One electron on the bare nuclei of C₃H₆OS (SMILES CSC1CO1)

The 11 nuclei of C₃H₆OS are fixed by this idealized Z-matrix, in bohr and degrees:
C1
S2 C1 3.4
C3 S2 3.25 C1 101
C4 C3 2.85 S2 121 C1 −135
O5 C4 2.7 C3 58 S2 105
H6 C1 2.05 S2 110 C3 −60
H7 C1 2.05 S2 109 C3 180
H8 C1 2.05 S2 110 C3 60
H9 C3 2.05 S2 115 C1 75
H10 C4 2.05 C3 119 O5 −105
H11 C4 2.05 C3 118 O5 105
One nonrelativistic electron in ℝ³ has H = −½Δ − Σ Zᵢ/rᵢ in atomic units. We enclose the deepest levels of this ion, C₃H₆OS⁴⁷⁺.

Bounds are rounded outwards (lower ones down, upper ones up). Percentages come from the printed numbers.

Near a nucleus Z, the other 10 attract by Φ + U₁ + U₂ + …, where the multipole Uₗ has the angular mean square (Mₗrˡ)²/(2l+1), so M₁ is the field. Its 1s level should be near e = −Z²/2 − Φ. Distances are shown rounded, but all sums use them unrounded.
S2: Φ = 6/3.4 + 6/3.25 + 6/5.31 + 8/5.09 + 2×1/4.53 + 1/4.51 + 1/4.52 + 1/5.61 + 1/7.06 ≈ 7.518, so e ≈ −135.518. The fields, 0.57 from C3, 0.52 from C1, 0.31 from O5, 0.21 from C4 and 6 more, combine to M₁ = 1.18; M₂ = 0.239 and M₃ = 0.091.

Cutting space into disjoint balls and their exterior, with Neumann conditions, lowers every level. For a nucleus alone in a ball of radius d, the slopes of hydrogen's regular s and p solutions at Zd give floors, in units of Z²: S (d = 0.9) has its first two levels above −0.501×256 and −0.127×256; O (d = 0.6) has no level under −0.509×64; C (d = 0.7) has no level under −0.522×36; H (d = 0.6) has no level under −2.557. In O5's ball the others attract by at most Σ Z/(distance − 0.6) ≈ 6/5.49 + 16/4.49 + 6/2.09 + 6/2.1 + 1/6.08 + 1/7.37 + 1/4.86 + 1/3.44 + 1/3.46 + 1/3.45, which rounds up to 11.8. The exterior's potential is harmonic, so it is lowest on some ball's surface. For each ball, here are that attraction, the floors under its first two levels, and the floor under the potential on its surface.
ball | others | first | second | surface
C1 | 12.4 | −31.2 | – | −21.0
S2 | 9.8 | −138.1 | −42.4 | −27.6
C3 | 16.4 | −35.2 | – | −25.0
C4 | 13.3 | −32.1 | – | −21.9
O5 | 11.8 | −44.4 | – | −25.2
H9 (the worst H) | 14.4 | −17.0 | – | −16.1
So at most one level lies under ρ = −44.4, set by O5's first level, and the ground energy is at least −138.1, against −1152 for the united atom. The balls tried give no ρ a full hartree above the 1s levels of C and O, so those aren't enclosed.

With that count, Temple's lower bound lies about σ²/(−44.4 − e) under the energy of a trial function with variance σ². A plain 1s has σ² ≈ M₁²/Z² + 9M₂²/2Z⁴ + 45M₃²/Z⁶. The factor 1 + Σ Uₗ(1/(lZ²) + r/((l+1)Z)), over l ≤ L, cancels those multipoles and gains about 9M₁²/4Z⁴ + 15M₂²/2Z⁶ + 525M₃²/8Z⁸.
S2: σ² ≈ 1.18²/256 + 0.239²/14564 + 0.091²/372827 ≈ 0.0054, and with every remainder bounded it is at most 0.0055, costing 0.0055/91.1 = 6.0×10⁻⁵. Polarizing gains 4.8×10⁻⁵ + 2.6×10⁻⁸ + 1.3×10⁻¹⁰, and leaves σ² ≤ 4.1×10⁻⁶, 4.0×10⁻⁸, 1.7×10⁻⁸ for L = 1, 2, 3.

Temple's and Ritz's bounds take 90 ms of interval arithmetic. The table has the level's enclosure without polarization, its widths before rounding as L grows, and the best enclosure.
level | near | L=0 | widths at L=1, 2, 3 | best | width/Φ
1 | S2 | [−135.517793, −135.517732] | 4×10⁻⁸, 4×10⁻¹⁰, 2×10⁻¹⁰ | [−135.517780205, −135.517780204] | 1×10⁻⁸%

To more digits S2's e is in [−135.5177325, −135.5177324], so level 1 lies between 4.77×10⁻⁵ and 4.79×10⁻⁵ below it. The balls' −138.1 was 1.9% too low.